The critical coupling of a confined well on the line

A particle on the line is kept in |x| < 1, with ψ = 0 at |x| = 1. It has H = p² − λv, with ħ = 1 and v = (1 − |x|)². Enclose the coupling λ₁ above which it has a negative level.

Bounds are rounded outwards (lower ones down, upper ones up), and β is rounded up. Gaps and percentages come from the rounded numbers as printed.

The lowest state f is even, so work on 0 < x < 1. The wall sets f(1) = 0. Let G invert f ↦ −f″; here Gxⁿ = (1 − xⁿ⁺²)/((n + 1)(n + 2)). Then 1/λ₁ is the top eigenvalue of the positive Birman–Schwinger operator K = Gv. The trace of K is (Gv)(0) = 1/2 − 1/3 + 1/12 = 1/4, so λ₁ ≥ 4.

For f > 0 and g = Kf, −g″ = vf, so Barta's inequality and the Rayleigh quotient of g give inf f/g ≤ λ₁ ≤ ∫vfg/∫vg². Integrals use ∫xⁿ = 1/(n + 1) with the weight.

With f = 1 − x², vf = 1 − 2x + 2x³ − x⁴ and g = (1/30)h, where h = 7 − 15x² + 10x³ − 3x⁵ + x⁶.
  (7 + 7x − 8x² + 2x³ + 2x⁴ − x⁵)(f/g − 30/7) = 240x²/7 − 60x³/7 − 60x⁴/7 + 30x⁵/7 = (30/7)x³(x − 1)² + x²(240/7 − 90x/7) ≥ 0
  ∫vfh = 7 − 7 − 5 + 27/2 − 27/5 − 11/2 + 6 − 3/2 − 2/3 + 1/2 − 1/11 = 304/165
  ∫vh² = 49 − 49 − 161/3 + 140 − 53 − 326/3 + 1023/7 − 60 − 52/3 + 29 − 11 − 1/3 + 22/13 − 4/7 + 1/15 = 16831/1365
So λ₁ ≥ 30/7 > 4.28571 and λ₁ ≤ 30·(304/165)/(16831/1365) < 4.48264.

By the trace, K's other eigenvalues are at most 1/4 − 185141/829920 ≤ 0.027 = β. This f has ∫vf² = 1 − 1 − 1/3 + 1 − 1/5 − 1/3 + 1/7 = 29/105, and Temple's inequality for K gives λ₁ ≥ (∫vfg − β∫vf²)/(∫vg² − β∫vfg) = (152/2475 − 0.027·(29/105))/(16831/1228500 − 0.027·(152/2475)) > 4.48063.

So 4.48063 ≤ λ₁ ≤ 4.48264, a gap of 0.045% of λ₁ itself. Numerically (uncertified) λ₁ ≈ 4.481759. On the same scale the lower bounds 4.00000, 4.28571 and 4.48063 miss it by 11%, 4.4% and 0.025%, and the upper by 0.020%.